Frustrating spins 1/2 on a polyhedron of 9 triangles and 1 pentagon

All 8 sites have spin s = 1/2. H = Σ J Sᵢ·Sⱼ over 16 bonds:
J = 1 on 1–7, 1–8, 2–3, 2–8, 3–4, 3–5, 4–8, 5–7, 6–7, 6–8
J = x on 1–2, 3–8, 4–5, 4–6, 5–6, 7–8
As x rises from 0, bound the first point x* at which the ground state's total spin changes.

Bounds are rounded outwards (lower ones down, upper ones up), and the intercepts and slopes of the states' lines are rounded up. Percentages come from the printed bounds.

Write H = A + xB. For x ≤ 0, Lieb–Mattis applies to the sublattices {1,2,4,5,6} and {3,7,8}, of spins 5×1/2 = 5/2 and 3×1/2 = 3/2, so S = 1. Let E be the lowest energy with S = 1, and F that of the other 4 sectors. Certified diagonalization (<0.1 s) gives, at x = 0:
S | multiplets | energy ≥ | slope ⟨B⟩ ≤
0 | 14 | −3.001 | −0.111
1 | 28 | −3.874 | 1.271
2 | 20 | −2.427 | 1.265
3 | 7 | −0.281 | 1.296
4 | 1 | 2.499 | 1.501

Split B into solvable pieces, with S(…) summing spins:
  0.5 S(4,5,6)² ≥ 0.5×(1/2)×(3/2) = 0.375
  S₈·S(3,7) ≥ −(1/2)×(1 + 1) = −1
  S₁·S₂ ≥ −(1/2)×(1/2 + 1) = −0.75
Subtract the squares' s(s+1) terms, 1.5×0.75 = 1.125. So B ≥ 0.375 − 1 − 0.75 − 1.125 = −2.5. By Weyl, F ≥ −3.001 − 2.5x while E's state at x = 0 gives E ≤ −3.873 + 1.271x, so x* ≥ 0.872/3.771 ≥ 0.231.

E and F are concave, so they lie above their chords and below their states' lines ⟨A⟩ + x⟨B⟩. The spin holds while one of E's lines is under F's chords, and has changed once one of F's lines is under E's chords. A coarse scan first finds the spin changed at x = 1, so start there.
x = 1: E ≥ −3.248 with line −1.59 − 1.656x, and F ≥ −3.947 (S = 0) with line −2.048 − 1.897x.
  −3.873 + 1.271x minus F's chord is −0.872 at 0 and 1.345 at 1, so x* ≥ 1×0.872/2.217 ≥ 0.39.
  −2.048 − 1.897x minus E's chord is 1.826 at 0 and −0.697 at 1, so x* ≤ 1×1.826/2.523 ≤ 0.73.
x = 0.5: E ≥ −3.294 with line −3.788 + 0.991x, and F ≥ −3.253 (S = 0) with line −2.827 − 0.849x.
  [0, 0.5] is safe: at worst, at 0.5, −3.292 < −3.253.
  −3.788 + 0.991x minus F's chord is −0.0395 at 0.5 and 1.15 at 1, so x* ≥ 0.5 + 0.5×0.0395/1.1895 ≥ 0.516.
  −2.827 − 0.849x minus E's chord is 0.0425 at 0.5 and −0.428 at 1, so x* ≤ 0.5 + 0.5×0.0425/0.4705 ≤ 0.546.
x = 0.56: E ≥ −3.2364 with line −3.7507 + 0.9186x, and F ≥ −3.3072 (S = 0) with line −2.7667 − 0.965x.
  −3.7507 + 0.9186x minus F's chord is −0.0384 at 0.5 and 0.070916 at 0.56, so x* ≥ 0.5 + 0.06×0.0384/0.109316 ≥ 0.5210.
  −2.7667 − 0.965x minus E's chord is 0.0448 at 0.5 and −0.0707 at 0.56, so x* ≤ 0.5 + 0.06×0.0448/0.1155 ≤ 0.5233.
x = 0.522: E ≥ −3.2722 with line −3.7764 + 0.966x, and F ≥ −3.272 (S = 0) with line −2.8071 − 0.8904x.
  [0.5, 0.522] is safe: at worst, at 0.522, −3.2721 < −3.2720.
  −3.7764 + 0.966x minus F's chord is −0.000148 at 0.522 and 0.07176 at 0.56, so x* ≥ 0.522 + 0.038×0.000148/0.071908 ≥ 0.5220.
  −2.8071 − 0.8904x minus E's chord is 0.0003112 at 0.522 and −0.069324 at 0.56, so x* ≤ 0.522 + 0.038×0.0003112/0.0696352 ≤ 0.5222.

So 0.5220 ≤ x* ≤ 0.5222. The width is 0.038% of the lower end, and Weyl's bound reached 44% of that end. To first order in x, S = 0 would cross at (−3.001 + 3.874)/(1.271 + 0.111) ≈ 0.632. Classical spins start to cant near 0.460. Further diagonalization finds a ground state with S = 0 at x = 0.524, 1, 1.5, 2, 3, 5 and 10.